Temple's bound for H₈⁷⁺ as a piece of the square lattice

Nuclei 1–8, each of charge 1, are fixed in the xy plane at (0,1), (1,1), (2,0), (2,1), (2,2), (2,3), (3,2) and (4,2), in units of 1.2. An electron in ℝ³, at distances r₁, …, r₈ from them, has H = −½Δ − 1/r₁ − … − 1/r₈ in atomic units. We enclose its ground energy E from a trial function's mean ⟨H⟩ and variance σ².

Bounds are rounded outwards (lower ones down, upper ones up), and gaps come from the printed numbers. Each basis's ⟨H⟩ and Eckart's numerator are rounded up, and ρ and Eckart's denominator down.

The point group C₂h makes the sites within {1,8}, {2,7}, {3,6} and {4,5} equivalent. The distances, which the sums use unrounded, are
site | to 1 | to 2 | to 3 | to 4 | to 5 | to 6 | to 7 | to 8 | others' charge/distance, summed | ⟨H⟩ in its 1s orbital
1 | 0 | 1.2 | 2.68 | 2.4 | 2.68 | 3.39 | 3.79 | 4.95 | 2.76 | −3.06
2 | 1.2 | 0 | 1.70 | 1.2 | 1.70 | 2.68 | 2.68 | 3.79 | 3.85 | −3.90
3 | 2.68 | 1.70 | 0 | 1.2 | 2.4 | 3.6 | 2.68 | 3.39 | 3.16 | −3.41
4 | 2.4 | 1.2 | 1.2 | 0 | 1.2 | 2.4 | 1.70 | 2.68 | 4.30 | −4.21

The ground state has no node, so the group leaves it unchanged, and all trial functions below are invariant too. If ρ is at most the next level of that symmetry, then ⟨(H−E)(H−ρ)⟩ ≥ 0, so E ≥ ⟨H⟩ − σ²/(ρ − ⟨H⟩) once ⟨H⟩ < ρ. Birman–Schwinger with N Sturmian shells on each of the 8 sites and a bounded tail certifies these floors under the first three such levels:
N | lowest | second | third | time
2 | −6.20 | −5.75 | −5.55 | 20 ms
4 | −4.94 | −3.72 | −3.39 | 30 ms
6 | −4.83 | −3.40 | −3.08 | 80 ms
8 | −4.81 | −3.35 | −3.04 | 0.2 s
12 | −4.802 | −3.323 | −3.021 | 2.7 s
So take ρ = −3.33.

As a first trial function u, add up
e^(−2rᵢ²) for i = 1,8;
5e^(−2rᵢ²) for i = 2,7;
−e^(−0.25rᵢ²) + 2e^(−2rᵢ²) for i = 3,6;
2e^(−0.25rᵢ²) + 10e^(−2rᵢ²) for i = 4,5.
With T = −½Δ and V = T − H, normalized u has ⟨T⟩ = 1.17, ⟨V⟩ = 5.87, ‖Tu‖² = 3.86, 2⟨Tu,Vu⟩ = 17.49 and ⟨V²⟩ = 37.15. So ⟨H⟩ is in [−4.70, −4.69] and σ² = ‖Hu‖² − ⟨H⟩² ≈ 3.86 − 17.49 + 37.15 − 22.09, from unrounded integrals, is at most 1.44, which gives E ≥ −4.70 − 1.44/1.36 ≥ −5.76.

Now give each site Gaussians with exponents 0.05×2.5ʲ, j = 0–31 for s, 1–10 for p, 1–6 for d and 2–4 for f, and keep their combinations of that symmetry; the interval integrals take 24 s. Temple uses the Ritz vector, and Lehmann's bound is Temple's maximized over the basis, which grows in j or in angular momentum, whichever gives the smaller σ². The split is the percentage of σ² within 0.08 of a site, from 0.08 to 0.8, and beyond 0.8 (uncertified).
basis | size | ⟨H⟩ | σ² ≤ | split | Temple | Lehmann | its gap/(−E)
s, j≤3 | 16 | −4.724 | 1.07 | 36/53/11 | −5.50 | −5.42 | 15%
s, j≤6 | 28 | −4.790 | 0.499 | 78/20/2 | −5.14 | −5.10 | 6.5%
s, j≤10 | 44 | −4.7917 | 0.138 | 58/34/8 | −4.887 | −4.876 | 1.8%
s, j≤15 | 64 | −4.7917 | 0.0690 | 18/66/16 | −4.839 | −4.828 | 0.76%
sp, j≤15 | 144 | −4.79894 | 0.0158 | 61/30/9 | −4.8097 | −4.8082 | 0.19%
sp, j≤20 | 164 | −4.79894 | 0.00780 | 20/61/19 | −4.8043 | −4.8031 | 0.087%
spd, j≤20 | 236 | −4.799326 | 0.00105 | 84/11/5 | −4.80005 | −4.80002 | 0.014%
spd, j≤25 | 256 | −4.799326 | 0.000264 | 38/43/19 | −4.79951 | −4.79949 | 0.0034%
spdf, j≤25 | 304 | −4.7993323 | 0.000144 | 64/27/9 | −4.799431 | −4.799425 | 0.0019%
spdf, j≤31 | 328 | −4.7993323 | 6.07×10⁻⁵ | 15/63/22 | −4.799374 | −4.799370 | 0.00079%
In the last row Temple's bound is 6.07×10⁻⁵/1.47 ≈ 4.1×10⁻⁵ under ⟨H⟩, and beats the Sturmian floor −4.802.

Raising the top exponent from 4.5×10⁶ to 4.4×10⁸ divides σ² by 4.0 and lifts Temple's bound by 0.00054, while the unrounded ⟨H⟩ moves by less than 10⁻⁹. A missing cusp costs variance in proportion to (charge × ψ)² at the site. The best ψ has |ψ| = 0.061 at {1,8}, |ψ| = 0.34 at {2,7}, |ψ| = 0.17 at {3,6} and |ψ| = 0.61 at {4,5}, which, counting every site, predicts shares of 1%, 22%, 6% and 71% (rounded to total 100%); within 0.08 of the sites, the row spd, j≤20 has 1%, 22%, 5% and 72%.

Leaving out some of the 328 functions moves the two unrounded bounds as follows:
left out | ⟨H⟩ rises by | Lehmann falls by
j>10 | 6.6×10⁻⁶ | 0.055
exponents up to 0.125 | 1.1×10⁻⁶ | 4.1×10⁻⁶
p | 0.00034 | 0.0048
d | 0.00024 | 0.0024
f | 5.4×10⁻⁶ | 5.8×10⁻⁵
those on {1,8} | 0.00024 | 0.00032
those on {2,7} | 0.0084 | 0.012
those on {3,6} | 0.0018 | 0.011
those on {4,5} | 0.028 | 0.039

The second level's floor from N = 2, −5.75, is under E itself and can't serve as ρ. With ρ = −3.72 from N = 4, Temple's last gap would be 5.6×10⁻⁵ in place of 4.1×10⁻⁵. Ignoring symmetry, ρ couldn't exceed the first excited level, about −4.068 (uncertified), which would widen the gap at least 2.0-fold. Lehmann's method with two levels under ρ = −3.03 gives E ≥ −4.799363. Its floor for the second level of this symmetry, with the second Ritz value, puts that level in [−3.31677, −3.31657], which is [1.48256, 1.48280] above E. By Eckart's inequality, at most (⟨H⟩ − E)/(ρ − E) ≤ 3.1×10⁻⁵/1.46 ≤ 2.2×10⁻⁵ of the last Ritz vector's squared norm lies outside the true state. Altogether −4.799363 ≤ E ≤ −4.7993323.